The equation of state of the Hubbard model on the chain

Spin-½ electrons move on an infinite one-dimensional lattice. The bonds are j–(j+1). Each site has two bonds.

  H = −Σ_bonds t T_ij + Σ_sites U d_i,

with T_ij = Σ_σ (c†_iσ c_jσ + h.c.), n_i = n_i↑ + n_i↓ and d_i = n_i↑ n_i↓. Here t = 1 and U = 12. Let e(n) be the ground-state energy per site at n electrons per site. What do bounds on it prove about the chemical potential, the charge gap at n = 1 and phase separation?

Bounds are rounded outwards (lower ones down, upper ones up), and the lines' intercepts down; a tiny safety margin can shift even round values. Percentages come from the printed numbers.

Lower bounds come from Anderson's argument. In a symmetry-averaged state equivalent terms have equal means, so one cell of H − μ Σ n_i has the same mean as any cluster operator h with the same total coefficient for each type of term. That mean is at least the lowest level of h over all particle numbers. The coefficients are optimized on the sites 0 1 2 3, and then on 0 1 2 3 4 5 6 7, there with T_ij and S_i·S_j allowed on further pairs (S_i the spin at i), in 11 s a point. Upper bounds are from matrix-product states of bond dimension up to 56. The gap between the two is given relative to the energy that the upper bound gains over uncorrelated sites, filled at random so as to minimize just the on-site terms.

At n = 1, with sites numbered from 1 as listed, the coefficients on four sites, at μ = 5.66, round to
  h = −0.5(T_12 + T_34)/2 − 0.5 T_23 + 0.28(d_1 + d_4)/2 + 11.72(d_2 + d_3)/2 + 0.03(n_1 + n_4)/2 − 5.69(n_2 + n_3)/2.
With 0, 1, 2, … electrons the lowest levels are about 0.00, −3.36, −5.900, −5.908, −5.912, −5.74, −5.56, −2.85, 0.68. The proved minimum gives e ≥ −5.9119 + 5.66 = −0.2519.

The table's other lower bounds, including all those on 8 sites, come from separate certificates that are not shown. Unless stated otherwise, what follows uses the better lower bound in each row. Each certificate holds at every density, as a line of slope μ below e(n).
n | lower bound, 4 sites | lower bound, 8 sites | upper bound | uncorrelated sites | gap | the better bound's line
1/4 | −0.5001 | −0.4674 | −0.4549 | 0 | 2.7% | −0.0604 − 1.628n
1/3 | −0.6042 | −0.5770 | −0.5649 | 0 | 2.1% | −0.174 − 1.209n
1/2 | −0.7764 | −0.7095 | −0.6887 | 0 | 3.0% | −0.5635 − 0.292n
2/3 | −0.7323 | −0.6851 | −0.6662 | 0 | 2.8% | −1.0931 + 0.612n
3/4 | −0.6824 | −0.6221 | −0.5989 | 0 | 3.9% | −1.3444 + 0.963n
1 | −0.2519 | −0.2296 | −0.2250 | 0 | 2.0% | −6.2286 + 5.999n
5/4 | 2.3176 | 2.3779 | 2.4011 | 3.0000 | 3.9% | −11.1959 + 10.859n
Exactly, e(0) = 0 and e(2) = 12.

Since e is convex, its slopes on either side of n lie between those of any chords to a lower and a higher density. The best chords give:
  n = 1/4: μ ≥ (−0.4674 − 0)/0.25 ≥ −1.87 and μ ≤ (−0.5649 + 0.4674)/(1/12) ≤ −1.17
  n = 1/3: μ ≥ (−0.5770 + 0.4549)/(1/12) ≥ −1.47 and μ ≤ (−0.6887 + 0.5770)/(1/6) ≤ −0.67
  n = 1/2: μ ≥ (−0.7095 + 0.5649)/(1/6) ≥ −0.87 and μ ≤ (−0.6662 + 0.7095)/(1/6) ≤ 0.26
  n = 2/3: μ ≥ (−0.6851 + 0.6887)/(1/6) ≥ 0.02 and μ ≤ (−0.5989 + 0.6851)/(1/12) ≤ 1.04
  n = 3/4: μ ≥ (−0.6221 + 0.6662)/(1/12) ≥ 0.52 and μ ≤ (−0.2250 + 0.6221)/0.25 ≤ 1.59
  n = 1: μ ≥ (−0.2296 + 0.5989)/0.25 ≥ 1.47 and μ ≤ (2.4011 + 0.2296)/0.25 ≤ 10.53
  n = 5/4: μ ≥ (2.3779 + 0.2250)/0.25 ≥ 10.41 and μ ≤ (12 − 2.3779)/0.75 ≤ 12.83
The charge gap at n = 1, the jump of the slope, is at most 10.53 − 1.47 = 9.06. Chords cannot show that it is positive.

If two densities coexist, e is linear between them. That rules out these pairs, and any that enclose them:
  0 and 1/3: mixed with weights 1/4 and 3/4, they have energy at least −0.4328, but e(1/4) ≤ −0.4549;
  1/4 and 1/2: mixed with weights 2/3 and 1/3, they have energy at least −0.5481, but e(1/3) ≤ −0.5649;
  1/3 and 2/3: mixed with weights 1/2 and 1/2, they have energy at least −0.6311, but e(1/2) ≤ −0.6887;
  1/2 and 3/4: mixed with weights 1/3 and 2/3, they have energy at least −0.6513, but e(2/3) ≤ −0.6662;
  2/3 and 1: mixed with weights 3/4 and 1/4, they have energy at least −0.5713, but e(3/4) ≤ −0.5989;
  3/4 and 5/4: mixed with weights 1/2 and 1/2, they have energy at least 0.8779, but e(1) ≤ −0.2250;
  1 and 2: mixed with weights 3/4 and 1/4, they have energy at least 2.8278, but e(5/4) ≤ 2.4011.

At a given μ the density minimizes e − μn. A line a + sn and a trial value Φ of e − μn then require a + (s − μ)n ≤ Φ.
  At μ = 1 the state with n = 3/4 reaches −1.3489, so n ≥ (−1.3489 + 1.0931)/(0.612 − 1) ≥ 0.65 and n ≤ (−1.3489 + 6.2286)/(5.999 − 1) ≤ 0.98.
  At μ = 3.5 the state with n = 1 reaches −3.7250, so n ≥ (−3.7250 + 1.3444)/(0.963 − 3.5) ≥ 0.93 and n ≤ (−3.7250 + 6.2286)/(5.999 − 3.5) ≤ 1.01.
  At μ = 6 the state with n = 1 reaches −6.2250, so n ≥ (−6.2250 + 1.3444)/(0.963 − 6) ≥ 0.96 and n ≤ (−6.2250 + 11.1959)/(10.859 − 6) ≤ 1.03.
  At μ = 8.5 the state with n = 1 reaches −8.7250, so n ≥ (−8.7250 + 6.2286)/(5.999 − 8.5) ≥ 0.99 and n ≤ (−8.7250 + 11.1959)/(10.859 − 8.5) ≤ 1.05.